Solvable potentials from below for a quadratic-plus-quartic potential on the line

(a) A particle on the line has H = −d²/dx² + V with V = x⁴/4 + x² (ħ²/2m = 1). E₀ < E₁ < … are its levels among even states. Bound the first levels from below, each by its own solvable potential, and enclose the spacing E₁ − E₀.
(b) As in (a), with V = 2x⁴ + x².
(c) As in (a), with V = 4x⁴ + x².

Bounds are rounded outwards (lower ones down, upper ones up). Percentages and bounds on E₁ − E₀ come from the rounded numbers as printed.

(a) By symmetry all formulas are written for x > 0.

By the min–max principle, V ≥ V₀ + C everywhere puts each level at least C above the matching level of V₀. The best V₀ can differ for each n.

Level n = 0. The harmonic potential V₀ = 81x²/64 has levels eₙ = (9/8)(4n + 1). Since
  V − V₀ + 3/40 = x⁴/4 − 17x²/64 + 3/40 = (1/4)(x² − 17/32)² + 91/20480 ≥ 0
min–max gives E₀ ≥ 9/8 − 3/40 = 21/20.

Level n = 1. The harmonic potential V₀ = 16x²/9 has levels eₙ = (4/3)(4n + 1). Since
  V − V₀ + 49/81 = x⁴/4 − 7x²/9 + 49/81 = (1/4)(x² − 14/9)² ≥ 0
min–max gives E₁ ≥ 20/3 − 49/81 = 491/81.

Level n = 2. The harmonic potential V₀ = 9x²/4 has levels eₙ = (3/2)(4n + 1). Since
  V − V₀ + 25/16 = x⁴/4 − 5x²/4 + 25/16 = (1/4)(x² − 5/2)² ≥ 0
min–max gives E₂ ≥ 27/2 − 25/16 = 191/16.

Upper bounds. The eigenvalues of H on any two-dimensional subspace, its Ritz values, lie above E₀ and E₁ in turn. Take φ = e^(−3x²/4) and the orthogonal χ = (x² − 1/3)φ. Matrix elements are taken as (g, Hh) = ∫(g′h′ + Vgh). Averaging over the normalized φ², ⟨xⁿ⁺²⟩/⟨xⁿ⟩ = (n + 1)/3, so ⟨x²⟩ = 1/3, ⟨x⁴⟩ = 1/3, ⟨x⁶⟩ = 5/9 and ⟨x⁸⟩ = 35/27. Then
  (φ, Hφ) = ⟨x⁴/4 + 13x²/4⟩ = 1/12 + 13/12 = 7/6
  (φ, Hχ) = ⟨x⁶/4 + 19x⁴/6 − 49x²/12⟩ = 5/36 + 19/18 − 49/36 = −1/6
  (χ, Hχ) = ⟨x⁸/4 + 37x⁶/12 − 293x⁴/36 + 229x²/36⟩ = 35/108 + 185/108 − 293/108 + 229/108 = 13/9
  ‖χ‖² = ⟨x⁴ − 2x²/3 + 1/9⟩ = 1/3 − 2/9 + 1/9 = 2/9
The Ritz values solve (E − 7/6)(E − 13/2) = 1/8, so E₀ ≤ 23/6 − √((8/3)² + 1/8) = 23/6 − √1042/12 < 1.144 and E₁ ≤ 23/6 + √((8/3)² + 1/8) = 23/6 + √1042/12 < 6.524.

So 1.050 ≤ E₀ ≤ 1.144 and 6.061 ≤ E₁ ≤ 6.524, which gives 4.917 ≤ E₁ − E₀ ≤ 5.474. Numerically (not certified) the levels are 1.1419, 6.5009 and 12.9910, so the lower bounds 1.050, 6.061 and 11.937 miss by 1.7%, 8.2% and 20% of the first spacing.

(b) Level n = 0. The harmonic potential V₀ = 9x²/4 has levels eₙ = (3/2)(4n + 1). Since
  V − V₀ + 1/5 = 2x⁴ − 5x²/4 + 1/5 = 2(x² − 5/16)² + 3/640 ≥ 0
min–max gives E₀ ≥ 3/2 − 1/5 = 13/10.

Level n = 1. The harmonic potential V₀ = 25x²/4 has levels eₙ = (5/2)(4n + 1). Since
  V − V₀ + 7/2 = 2x⁴ − 21x²/4 + 7/2 = 2(x² − 21/16)² + 7/128 ≥ 0
min–max gives E₁ ≥ 25/2 − 7/2 = 9.

Level n = 2. The harmonic potential V₀ = 9x² has levels eₙ = 3(4n + 1). Since
  V − V₀ + 8 = 2x⁴ − 8x² + 8 = 2(x² − 2)² ≥ 0
min–max gives E₂ ≥ 27 − 8 = 19.

Upper bounds. Take φ = e^(−5x²/4) and the orthogonal χ = (x² − 1/5)φ. Averaging over the normalized φ², ⟨xⁿ⁺²⟩/⟨xⁿ⟩ = (n + 1)/5, so ⟨x²⟩ = 1/5, ⟨x⁴⟩ = 3/25, ⟨x⁶⟩ = 3/25 and ⟨x⁸⟩ = 21/125. Then
  (φ, Hφ) = ⟨2x⁴ + 29x²/4⟩ = 6/25 + 29/20 = 169/100
  (φ, Hχ) = ⟨2x⁶ + 137x⁴/20 − 129x²/20⟩ = 6/25 + 411/500 − 129/100 = −57/250
  (χ, Hχ) = ⟨2x⁸ + 129x⁶/20 − 641x⁴/50 + 629x²/100⟩ = 42/125 + 387/500 − 1923/1250 + 629/500 = 1037/1250
  ‖χ‖² = ⟨x⁴ − 2x²/5 + 1/25⟩ = 3/25 − 2/25 + 1/25 = 2/25
The Ritz values solve (E − 169/100)(E − 1037/100) = 3249/5000, so E₀ ≤ 603/100 − √((217/50)² + 3249/5000) < 1.62 and E₁ ≤ 603/100 + √((217/50)² + 3249/5000) < 10.45.

So 1.30 ≤ E₀ ≤ 1.62 and 9.00 ≤ E₁ ≤ 10.45, which gives 7.38 ≤ E₁ − E₀ ≤ 9.15. Numerically (not certified) the levels are 1.608, 10.359 and 21.927, so the lower bounds 1.30, 9.00 and 19.00 miss by 3.5%, 16% and 33% of the first spacing.

(c) Level n = 0. The harmonic potential V₀ = 4x² has levels eₙ = 2(4n + 1). Since
  V − V₀ + 9/16 = 4x⁴ − 3x² + 9/16 = 4(x² − 3/8)² ≥ 0
min–max gives E₀ ≥ 2 − 9/16 = 23/16.

Level n = 1. The harmonic potential V₀ = 9x² has levels eₙ = 3(4n + 1). Since
  V − V₀ + 4 = 4x⁴ − 8x² + 4 = 4(x² − 1)² ≥ 0
min–max gives E₁ ≥ 15 − 4 = 11.

Level n = 2. The harmonic potential V₀ = 49x²/4 has levels eₙ = (7/2)(4n + 1). Since
  V − V₀ + 8 = 4x⁴ − 45x²/4 + 8 = 4(x² − 45/32)² + 23/256 ≥ 0
min–max gives E₂ ≥ 63/2 − 8 = 47/2.

Upper bounds. Take φ = e^(−3x²/2) and the orthogonal χ = (x² − 1/6)φ. Averaging over the normalized φ², ⟨xⁿ⁺²⟩/⟨xⁿ⟩ = (n + 1)/6, so ⟨x²⟩ = 1/6, ⟨x⁴⟩ = 1/12, ⟨x⁶⟩ = 5/72 and ⟨x⁸⟩ = 35/432. Then
  (φ, Hφ) = ⟨4x⁴ + 10x²⟩ = 1/3 + 5/3 = 2
  (φ, Hχ) = ⟨4x⁶ + 28x⁴/3 − 23x²/3⟩ = 5/18 + 7/9 − 23/18 = −2/9
  (χ, Hχ) = ⟨4x⁸ + 26x⁶/3 − 137x⁴/9 + 113x²/18⟩ = 35/108 + 65/108 − 137/108 + 113/108 = 19/27
  ‖χ‖² = ⟨x⁴ − x²/3 + 1/36⟩ = 1/12 − 1/18 + 1/36 = 1/18
The Ritz values solve (E − 2)(E − 38/3) = 8/9, so E₀ ≤ 22/3 − √((16/3)² + 8/9) = 22/3 − 2√66/3 < 1.92 and E₁ ≤ 22/3 + √((16/3)² + 8/9) = 22/3 + 2√66/3 < 12.75.

So 1.43 ≤ E₀ ≤ 1.92 and 11.00 ≤ E₁ ≤ 12.75, which gives 9.08 ≤ E₁ − E₀ ≤ 11.32. Numerically (not certified) the levels are 1.903, 12.608 and 26.963, so the lower bounds 1.43, 11.00 and 23.50 miss by 4.4%, 15% and 32% of the first spacing.